The π population of C2 in 7-azaindole from energy bounds alone

7-Azaindole, C₇H₆N₂, has the SMILES c1cnc2[nH]ccc2c1, whose order numbers its heavy atoms. It is held planar, with these (y, z) in Å: C1 (−0.52, −2.14), C2 (0.88, −2.05), N3 (1.57, −0.90), C4 (0.80, 0.19), N5 (1.27, 1.49), C6 (0.19, 2.36), C7 (−0.98, 1.64), C8 (−0.62, 0.25), C9 (−1.29, −0.98). Hydrogens lie on the outer bisectors, with C–H = 1.09 Å and N–H = 1.01 Å. Ĥ is the Coulomb Hamiltonian of 10 π electrons (52 more are frozen) in 8 orbitals: π₁² π₂² π₃² π₄² π₅² of Hartree–Fock (RHF) in 6-31G, and the lowest 3 of the 4 virtual π combinations closest to the STO-3G space. Its rounded integrals define a finite-basis problem, not the continuum one. Energies are in mEh, with totals counted from E(RHF) = −377.310 Eh. The Fock levels are π₁ −600 (31% on N5), π₂ −492, π₃ −415, π₄ −322 (30% on C1), π₅ −297 (25% on C6), π₆ 181 (28% on C9), π₇ 242 (31% on C4) and π₈ 319 (33% on C7). Percentages are uncertified weights of orbitals on atoms and, below, of vectors in excitations i → a of the RHF determinant (only the largest are listed).

ψ is the lowest of 1176 ¹A′ states (in Cs), and A is the π population of C2, the number of electrons in its atomic orbital. Operators are projected on these states. Atomic orbitals are the valence STO-3G functions, projected on all valence π orbitals, inactive ones included, and Löwdin-orthogonalized. Enclose ⟨A⟩ in ψ from the concavity of the lowest energy of Ĥ + λA, using a sharp floor under the second level and these trial states, found anew at each λ in fixed orbitals: configuration interaction truncated by excitation rank. Bounds are rounded outwards. Widths are taken from the printed bounds; other table entries, intermediate steps and diagnostics use unrounded values.

As exceptions, the worked example's bounds on ⟨A⟩, its δ, each λ* and ratios quoted in the text come from the printed numbers. The Ritz bound U is rounded up, and Temple's L down.

Shell by shell, RHF gives 2×0.0383 (π₁) + 2×0.2164 (π₂) + 2×0.0265 (π₃) + 2×0.0436 (π₄) + 2×0.1515 (π₅) ≈ 0.95. A's spectrum lies between A₋ = 0 and A₊ = 1.78. With ψ as a trial state, the lowest ¹A′ level of Ĥ + λ(A − 0.95) obeys E₀(λ) ≤ E₀(0) + λ(⟨A⟩ − 0.95). So ⟨A⟩ is enclosed by a Ritz bound U ≥ E₀(0) and Temple's L = E − σ²/(β − E) ≤ E₀(±λ), where E and σ are a trial state's mean energy and spread. β is the second level (at λ = 0, 51% π₄ → π₆) rounded down, and is proved by an untimed Cholesky factorization after lifting the lowest state. λ is in mEh.

CISDT (466 functions) has U = −65.1. At λ = 200, L = −89.34 − 58.030²/(166 + 89.34) ≈ −102.6, so ⟨A⟩ ≥ 0.95 + (−102.6 + 65.1)/200 ≈ 0.76. At λ = −200, L = −95.65 − 64.238²/(151 + 95.65) ≈ −112.4, so ⟨A⟩ ≤ 0.95 + (−65.1 + 112.4)/200 ≈ 1.19.
λ | E | σ | β | L | ⟨A⟩
−1000 | −560.8 | 108 | −371 | −622.1 | ≤ 1.51
−500 | −226.8 | 68.0 | −6 | −247.7 | ≤ 1.32
−200 | −95.7 | 64.2 | 151 | −112.4 | ≤ 1.19
−100 | −73.8 | 66.9 | 178 | −91.6 | ≤ 1.22
−50 | −67.8 | 67.6 | 186 | −85.8 | ≤ 1.37
0 | −65.1 | 67.5 | 190 | −83.0 | –
50 | −66.0 | 66.4 | 190 | −83.3 | ≥ 0.58
100 | −70.3 | 64.4 | 187 | −86.5 | ≥ 0.73
200 | −89.3 | 58.0 | 166 | −102.6 | ≥ 0.76
500 | −222.0 | 51.9 | 10 | −233.7 | ≥ 0.61
1000 | −593.3 | 102 | −397 | −646.3 | ≥ 0.36

Summed over excited states, the uncertified curvature −E₀″(0) is χ = 2×0.156²/304 (64% π₅ → π₆) + 2×0.187²/359 (40% π₅ → π₇) + 2×0.187²/426 (16% π₄ → π₈) + 2×0.259²/472 (14% π₂ → π₇) + … ≈ 0.00135. If the uncertainty δ = U − L(0) = 17.9 and χ stayed constant, ±λ would give a width of 2δ/λ + χλ, which is least, 0.44, at λ* = √(35.8/0.00135) ≈ 160. Of the actual 0.43, rounding aside, about 63% comes from curvature, 30% from the errors of L and the rest from the error of U.

For each trial space, trying round λ in a range set by λ*, the excitation gap and A's spread, and with the width in units of 0.0164, the distance from RHF's 0.9525 to the uncertified true 0.9689:
trial | dimension | ms each | δ | λ* | best λ tried | lower | upper | width
RHF | 1 | <0.1 | 300 | 670 | ±200 | A₋ | A₊ | 110
CISD | 136 | 2 | 24 | 190 | ±200 | 0.67 | 1.28 | 37
CISDT | 466 | 10 | 18 | 160 | ±200 | 0.76 | 1.19 | 26
CISDTQ | 901 | 73 | 0.60 | 30 | ±20 | 0.925 | 1.013 | 5.4
CISDTQ5 | 1126 | 140 | 0.28 | 20 | ±20 | 0.941 | 0.997 | 3.4

From CISDT to CISDTQ5, δ shrinks 64-fold and the width 7.7-fold. Of the uncertified shift, 0.0164, changes of occupation (chiefly π₄ −0.043, π₅ −0.067, π₆ +0.072, π₇ +0.052 and π₈ +0.050) supply 0.0074. The other 0.0090 is off-diagonal, A_pq times the density matrix, with its largest terms from π₂–π₆ (2×0.198×0.0132 ≈ 0.0052), π₅–π₈ (2×0.119×0.0119 ≈ 0.0028) and π₂–π₇ (2×0.172×0.00761 ≈ 0.0026).